Umbrella motion of fluoroalumane

Let x measure the pyramidal distortion at Al in fluoroalumane (SMILES [F][AlH2]), as mass-weighted distance from planarity along a relaxed path, in units of 0.71 √u Å. In cm⁻¹, on the whole line,

H = −33.4 d²/dx² + V, V = 3078x² − 19x⁴ + x⁶.

V was fitted to CCSD(T)/def2-TZVPP energies for |x| ≤ 1.3 (rms error under 0.5 cm⁻¹); the rounded numbers define H. Bound the lowest even and odd levels, E₀ and E₁, and their difference δ. All claims are about this model, not about experiment.

Bounds, including derived ones and any figure marked "at most", are rounded outwards (lower ones down, upper ones up). Widths, ratios and the percentage come from the printed numbers.

V has a single minimum, at x = 0, with harmonic quantum 641.3. A tangent to V as a function of x² is an oscillator that lies under it:

V ≈ −0.181 + 2987.77x² + (0.002 + x²)(x² − 9.501)².

Dropping the last term gives E₀ ≥ 315.71, from −0.181 + √(33.4·2987.77). That falls short of the best upper bound below by 1.5% of the zero-point energy, 320.5. The tangent at x² = 9.51 gives E₁ ≥ 945.91, from −1.809 + 3√(33.4·2987.94).

Bazley and Fox keep part of what was dropped: R² ≥ RPR for any projector P. For that take

V = −18.432 + 2989.68x² + (0.2 + x²)(x² − 9.6)².

Its oscillator has states |n⟩ at −18.432 + 315.999(2n + 1), and R = x² − 9.6 has ⟨n|R|n⟩ = 0.05285(2n + 1) − 9.6 and ⟨n + 2|R|n⟩ = 0.05285√((n + 1)(n + 2)). The rest of V is 0.2R² + (xR)². With P on the first N states of a given parity (in the last square, on x times those), only finitely many levels move. For N = 1, R|0⟩ = −9.547|0⟩ + 0.07474|2⟩ and xR|1⟩ = −2.17|0⟩ − 3.018|2⟩ + 0.05952|4⟩, so the even block is

[320.5, 6.4, −0.1; 6.4, 1570.7, −0.2; −0.1, −0.2, 2825.6],

with lowest eigenvalue at least 320.4; the first unmoved even level is 4090. The smaller of the two bounds E₀, and is already above the tangent bound. Upper ends in the table are Ritz values in the same N + 2 states.

N | E₀ | E₁ | δ | width/final δ | time
1 | [320.4746, 320.4799] | [961.118, 961.138] | [640.638, 640.664] | 4.1×10⁻⁵ | 6 ms
2 | [320.4798215, 320.4798234] | [961.137889, 961.137901] | [640.65806, 640.65808] | 3.1×10⁻⁸ | 7 ms
3 | [320.479823366, 320.479823369] | [961.137900133, 961.137900149] | [640.65807, 640.65808] | 1.6×10⁻⁸ | 8 ms
4 | [320.479823368, 320.479823369] | [961.137900148, 961.137900149] | [640.65807, 640.65808] | 1.6×10⁻⁸ | 10 ms

The two brackets separate at N = 1. At N = 2 the lower bound on E₀ is off by at most 1.9×10⁻⁶ and the upper one by at most 3.2×10⁻⁸. The last row also gives E₂ in [1601.2005, 1601.2006] and E₃ in [2240.6834, 2240.6835]. So the fundamental of fluoroalumane is 0.9990 times the harmonic one, and the next spacing, in [640.06259, 640.06270], is provably smaller than δ.

With the same V and other masses, and R chosen afresh for each:

change | kinetic coefficient | N | E₀ | δ | lower end/640.65807
D for H throughout | 19.1 | 4 | [242.378, 242.379] | [484.58, 484.59] | 0.756
T for H throughout | 14.4 | 4 | [210.464, 210.465] | [420.79, 420.80] | 0.657

Gaps and ratios use the printed bounds unless stated. Intermediate decimals and uncertified values are each rounded from full precision. The final bounds are the row N = 4, and the worked block is the row N = 1.